Electrons at fillings 1/5, 3/8 and 5/7 of the n = 1 Landau level, in an inversion layer

Spin-polarized electrons on the infinite plane are confined to the n = 1 Landau level, with ν particles per flux quantum. Lengths are in magnetic lengths ℓ, and energies in e²/ℓ. The Coulomb law is averaged over a frozen Fang–Howard profile of density ∝ z² exp(−z/0.2). The pair potential v(r) has the transform v̂(k) = (2π/k)(8 + 1.8k + 0.12k²)/(8(1 + 0.2k)³). The level's form factor is F = 1 − (1/2)x, with x = k². We bound ε, the least interaction energy per particle less the uniform mean field, in this projected model.

Bounds are rounded outwards: lower ones and their terms down, and upper ones (the trial states' energies) up. Gaps and percentages come from the printed numbers.

The guiding centres Rⱼ have a structure factor s = ⟨|Σⱼ exp(ik·Rⱼ)|²⟩/N ≥ 0, averaged over angles and without the mean density's peak. Write x = k² and [f] = ∫s f exp(−x/2) dx. A particle has on average aₘ = 2ν − 2(−1)ᵐ + [Lₘ] ≥ 0 partners of relative angular momentum m, with Laguerre's Lₘ(x). The statistics make aₘ = 0 for even m. Pairs of holes can't be negative in number either, so aₘ ≥ 8 − 4/ν for odd m. With U = (1 − (1/2)x)² v̂/(4π), ε = ε₀ + [U]/2, where ε₀ = −½∫U exp(−x/2) dx = −0.35620, rounded down. Since s ≥ 0, any W ≤ U has [W] ≤ [U]. A certificate is a W whose moment the constraints bound from below. Interval arithmetic proves each inequality for all x > 0.

Those are the pair constraints. For three-fermion operators O, ⟨O†O + OO†⟩ ≥ 0 gives matrix conditions on the same unknowns. T2 is for a pair with odd m and a hole with angular momentum j about it, up to some m + j. Its diagonal is aₘ/4 + [ψ] ≥ 1, where ψ = 2(i!/(i + l)!) xˡ Lᵢ⁽ˡ⁾(x)² exp(−x/2), i = min(m, j) and l = |m − j|. T1 is for three particles, up to some total angular momentum, and starts with 3a₁ + a₃ ≥ 16 − 16/(3ν).

ν = 1/5.
W = 0.1426L₀ + 0.0583L₁ + 0.0835L₂ + 0.0302L₃ + 0.0102L₄ + 0.0029L₅ = 0.3277 − 0.3712x + 0.2643x²/2 − 0.1x³/6 + 0.0247x⁴/24 − 0.0029x⁵/120 ≤ U

x | 0.5 | 1 | 1.5 | 2 | 4 | 5.7 | 10 | 13.8
U | 0.3120 | 0.0897 | 0.0172 | 0 | 0.1376 | 0.3606 | 1.083 | 1.808
W | 0.1731 | 0.0730 | 0.0170 | −0.0037 | 0.1294 | 0.3598 | 1.039 | 1.801

So [W] = 0.2898 − 0.6554ν + 0.0583a₁ + 0.0302a₃ + 0.0029a₅, and ε ≥ −0.35620 + 0.07936 = −0.27684.

ν = 3/8. Use T2 for m = 1 and j = 2, with ψ = x(2 − x)² exp(−x/2). The optimum with pair constraints alone violates it, with a₁/4 + [ψ] = 0.727.
W = 0.0453L₀ + 0.00645L₁ + 0.0376L₂ + 0.0042L₃ + 0.0258ψ = 0.09355 − 0.09425x + 0.0502x²/2 − 0.0042x³/6 + 0.0258ψ ≤ U

x | 0.5 | 1 | 1.9 | 4 | 6.6 | 12.6
U | 0.3120 | 0.0897 | 0.0006 | 0.1376 | 0.4977 | 1.573
W | 0.0752 | 0.0393 | 0.0005 | 0.1292 | 0.4965 | 1.558

So [W] = 0.1703 − 0.1871ν + 0.0042a₃ + 0.0258(a₁/4 + [ψ] − 1), and ε ≥ −0.35620 + 0.05006 = −0.30614.

ν = 5/7.
W = 0.0773L₀ + 0.016L₁ + 0.0581L₂ + 0.0158L₃ + 0.0036L₄ + 0.0005L₅ = 0.1713 − 0.1965x + 0.1321x²/2 − 0.0352x³/6 + 0.0061x⁴/24 − 0.0005x⁵/120 ≤ U

x | 0.5 | 1 | 2.2 | 4 | 7.8 | 10 | 15 | 20.1
U | 0.3120 | 0.0897 | 0.0021 | 0.1376 | 0.6941 | 1.083 | 2.046 | 3.093
W | 0.0888 | 0.0352 | 0.0020 | 0.1274 | 0.6935 | 1.070 | 1.988 | 3.082

So [W] ≥ 0.04620 + 0.016(a₁ − 12/5) + 0.0158(a₃ − 12/5) + 0.0005(a₅ − 12/5), and ε ≥ −0.35620 + 0.02310 = −0.33310.

Upper bounds come from Hartree–Fock states. Uniform occupation gives νε₀, and each density wave adds its direct energy less its exchange.

State | ν = 1/5 | ν = 3/8 | ν = 5/7
uniform occupation | −0.0712 | −0.1335 | −0.2544
stripes | −0.2243 (period 5.5) | −0.2667 (period 5.1) | −0.3131 (period 5.2)
triangular Wigner crystal | −0.2566 | −0.2734 | −0.3209 (of holes)
triangular crystal of 2-particle bubbles | −0.2107 | −0.2757 | −0.3151 (of holes)
triangular crystal of 3-particle bubbles | – | −0.2562 | −0.2994 (of holes)

Optimized lower bounds follow, first from the pair constraints up to a given m, and last with one group of them left out.

Constraints | ν = 1/5 | ν = 3/8 | ν = 5/7 | Time
s ≥ 0 alone | −0.3562 | −0.3562 | −0.3562 | –
m ≤ 1 | −0.3562 | −0.3562 | −0.3562 | 0.03 s
m ≤ 3 | −0.2870 | −0.3094 | −0.3338 | 0.04 s
m ≤ 5 | −0.2767 | −0.3090 | −0.3331 | 0.05 s
m ≤ 7 | −0.2751 | −0.3086 | −0.3328 | 0.05 s
m ≤ 11 | −0.2750 | −0.3084 | −0.3326 | 0.08 s
m ≤ 15 | −0.2748 | −0.3084 | −0.3325 | 0.1 s
m ≤ 19 | −0.2746 | −0.3084 | −0.3325 | 0.1 s
pairs and T1 to 15 | −0.2746 | −0.3074 | −0.3325 | 0.2 s
pairs and T2 to 4 | −0.2746 | −0.3058 | −0.3325 | 0.1 s
pairs and T2 to 10 | −0.2741 | −0.3001 | −0.3305 | 0.5 s
pairs and T1 to 15 and T2 to 16 | −0.2726 | −0.2974 | −0.3292 | 1.2 s
m ≤ 19 without the statistics' zeros | −0.2748 | −0.3086 | −0.3329 | –
m ≤ 19 without aₘ ≥ 0 | −0.3013 | −0.3133 | −0.3325 | –
m ≤ 19 without hole pairs | – | – | −0.3366 | –

With gaps relative to the best trial state's gain over uniform occupation:
At ν = 1/5, −0.2726 ≤ ε ≤ −0.2566 (8.6%); T1 and T2 close 11% of the gap that pairs leave.
At ν = 3/8, −0.2974 ≤ ε ≤ −0.2757 (15%); T1 and T2 close 34% of the gap that pairs leave.
At ν = 5/7, −0.3292 ≤ ε ≤ −0.3209 (12%); T1 and T2 close 28% of the gap that pairs leave.

The first amplitudes at the relaxations' optima are uncertified, and 0 means under 0.0005.

m | 1 | 3 | 5 | 7
pseudopotential Vₘ | 0.399 | 0.304 | 0.230 | 0.192
ν = 1/5: aₘ with pair constraints | 0 | 0 | 0 | 0.83
with T1 and T2 | 0 | 0 | 0.33 | 1.17
in the best trial state | 0.01 | 0.17 | 0.71 | 1.38
ν = 3/8: aₘ with pair constraints | 0.45 | 0 | 5.09 | 1.63
with T1 and T2 | 0.86 | 0.16 | 2.92 | 1.68
in the best trial state | 1.09 | 0.66 | 1.47 | 1.92
ν = 5/7: aₘ with pair constraints | 2.40 | 2.40 | 3.49 | 3.83
with T1 and T2 | 2.50 | 2.40 | 3.46 | 2.88
in the best trial state | 2.45 | 2.76 | 3.12 | 3.10